Glauber dynamics of the Ising antiferromagnet in a field on the cubic lattice with a site on every edge

Every site of the cubic lattice with a site on every edge (each corner site has 6 neighbours; each edge site has 2 neighbours) has a spin + or −. A configuration's weight has a factor 2/3 per bond with equal spins and 2 per +. At rate 1 each site is redrawn given the rest. Bound the generator's least nonzero decay rate Δ, for all large periodic systems whose sides are multiples of 6 cells.

All bounds and ranges are rounded outwards (lower limits down, upper ones up). The percentage width comes from the printed bounds.

Dobrushin's bound. A one-site difference between two coupled copies heals at rate 1. It spreads to a neighbour no faster than its influence, the total variation by which it changes that neighbour's law. So Δ ≥ 1 − Σ influence. Throughout, outside neighbours are treated as independent, even if shared or adjacent, which only adds cases. A site's law, as one neighbour (the partner) changes, with one row for each value of its odds:
other neighbours | odds +:− without the partner | P(+) if the partner is +, − | influence (decimals rounded up)
corner site:
+++++ | 64:243 | 128/857, 32/113 | 0.1339
++++− | 16:27 | 32/113, 8/17 | 360/1921
+++−− | 4:3 | 8/17, 2/3 | 10/51
++−−− | 3:1 | 2/3, 9/11 | 5/33
+−−−− | 27:4 | 9/11, 81/89 | 90/979
−−−−− | 243:16 | 81/89, 729/761 | 0.0479
edge site:
+ | 4:3 | 8/17, 2/3 | 10/51
− | 3:1 | 2/3, 9/11 | 5/33
Here weighting corner and edge sites 7:4 multiplies each term by the neighbour's weight over the site's, and 1 − max((24/7)·10/51, (7/2)·10/51) gives Δ ≥ 16/51.

Pairs. Minus the generator is a sum H of projectors hₓ = 1 − (conditional average over site x), which commute unless adjacent, so H² ≥ H + Σ{h,h′} over bonds. Also {h,h′} ≥ −c(th + h′/t) for any t > 0, with c the two sites' maximal correlation given the rest. The largest distinct values:
their odds without each other | joint weights | c²
4:3, 4:3 | [[16,18], [18,9]] | 180²/(34·27·34·27) = 100/2601
So the largest c equals the largest influence, and this gains nothing on Dobrushin.

The coefficient of h may depend on the other sites, which h leaves alone. An exact check shows {h,h′} + ah + a′h′ ≥ 0 with these a, listed by the site's odds without its partner, for partner +, −:
corner site: 64:243 → 0.11, 0.05; 16:27 → 0.12, 0.1; 4:3 → 0.11, 0.13; 3:1 → 0.08, 0.14; 27:4 → 0.04, 0.13; 243:16 → 0.02, 0.11
edge site: 4:3 → 0.31, 0.38; 3:1 → 0.25, 0.31
Over its bonds, a site's a add up, for example, to 0.05 + 5·0.12 = 0.65 amid +++++− (corner); 2·0.1 + 4·0.11 = 0.64 amid ++++−− (corner); 3·0.13 + 3·0.08 = 0.63 amid +++−−− (corner); 4·0.14 + 2·0.04 = 0.64 amid ++−−−− (corner); 5·0.13 + 0.02 = 0.67 amid +−−−−− (corner); 2·0.31 = 0.62 amid ++ (edge); 0.38 + 0.25 = 0.63 amid +− (edge); 2·0.31 = 0.62 amid −− (edge). The largest possible sum is 0.67, so Δ ≥ 0.33.

Clusters. A semidefinite program shares the products in H² among the bonds and the connected sets of k sites, so that each set's Σb{h,h′} + Σah is ≥ 0 for every boundary. Then Δ ≥ 1 − Σa, summed over the sets that contain a site.
k | shapes | boundary cases | Δ ≥ (each a constant) | Δ ≥ (each a depends on the neighbours) | unknowns in the latter | seconds
2 | 1 | 12 | 0.320 | 0.384 | 16 | 0.02
3 | 2 | 48 | 0.357 | 0.394 | 54 | 0.09
4 | 2 | 88 | 0.365 | 0.398 | 84 | 0.5
5 | 4 | 259 | 0.373 | 0.400 | 158 | 9.9
Without the positive products of non-neighbours, k = 5 gives 0.391.

Upper bound. Δ ≤ ⟨H²⟩/⟨H⟩ for any test function. Take Σεₓuₓ, with u = 1, −1 on +, − and ε alternating in sign, of size 2:1 on corner and edge sites. With dₓ = hₓuₓ, the ratio is 1 + 2Σ_bonds Re(ε*ε′)⟨dd′⟩/Σ_sites |ε|²⟨d²⟩. Each average lies between its extremes over all boundary conditions of a surrounding patch:
patch | ⟨d²⟩ corner | ⟨d²⟩ edge | ⟨dd′⟩ | Δ ≤
8 sites (0.01 s) | 0.782 to 0.82 | 0.747 to 0.939 | 0.127 to 0.159 | 0.501
10 sites (0.01 s) | 0.785 to 0.819 | 0.763 to 0.922 | 0.129 to 0.155 | 0.488
14 sites (0.03 s) | 0.789 to 0.817 | 0.795 to 0.869 | 0.134 to 0.145 | 0.453
20 sites (0.5 s) | 0.796 to 0.817 | 0.803 to 0.866 | 0.135 to 0.145 | 0.448
Per cell, the last is 1 + (−24·0.135)/(4·0.817 + 3·0.866). So 0.400 ≤ Δ ≤ 0.448, a width of 11% of the upper bound.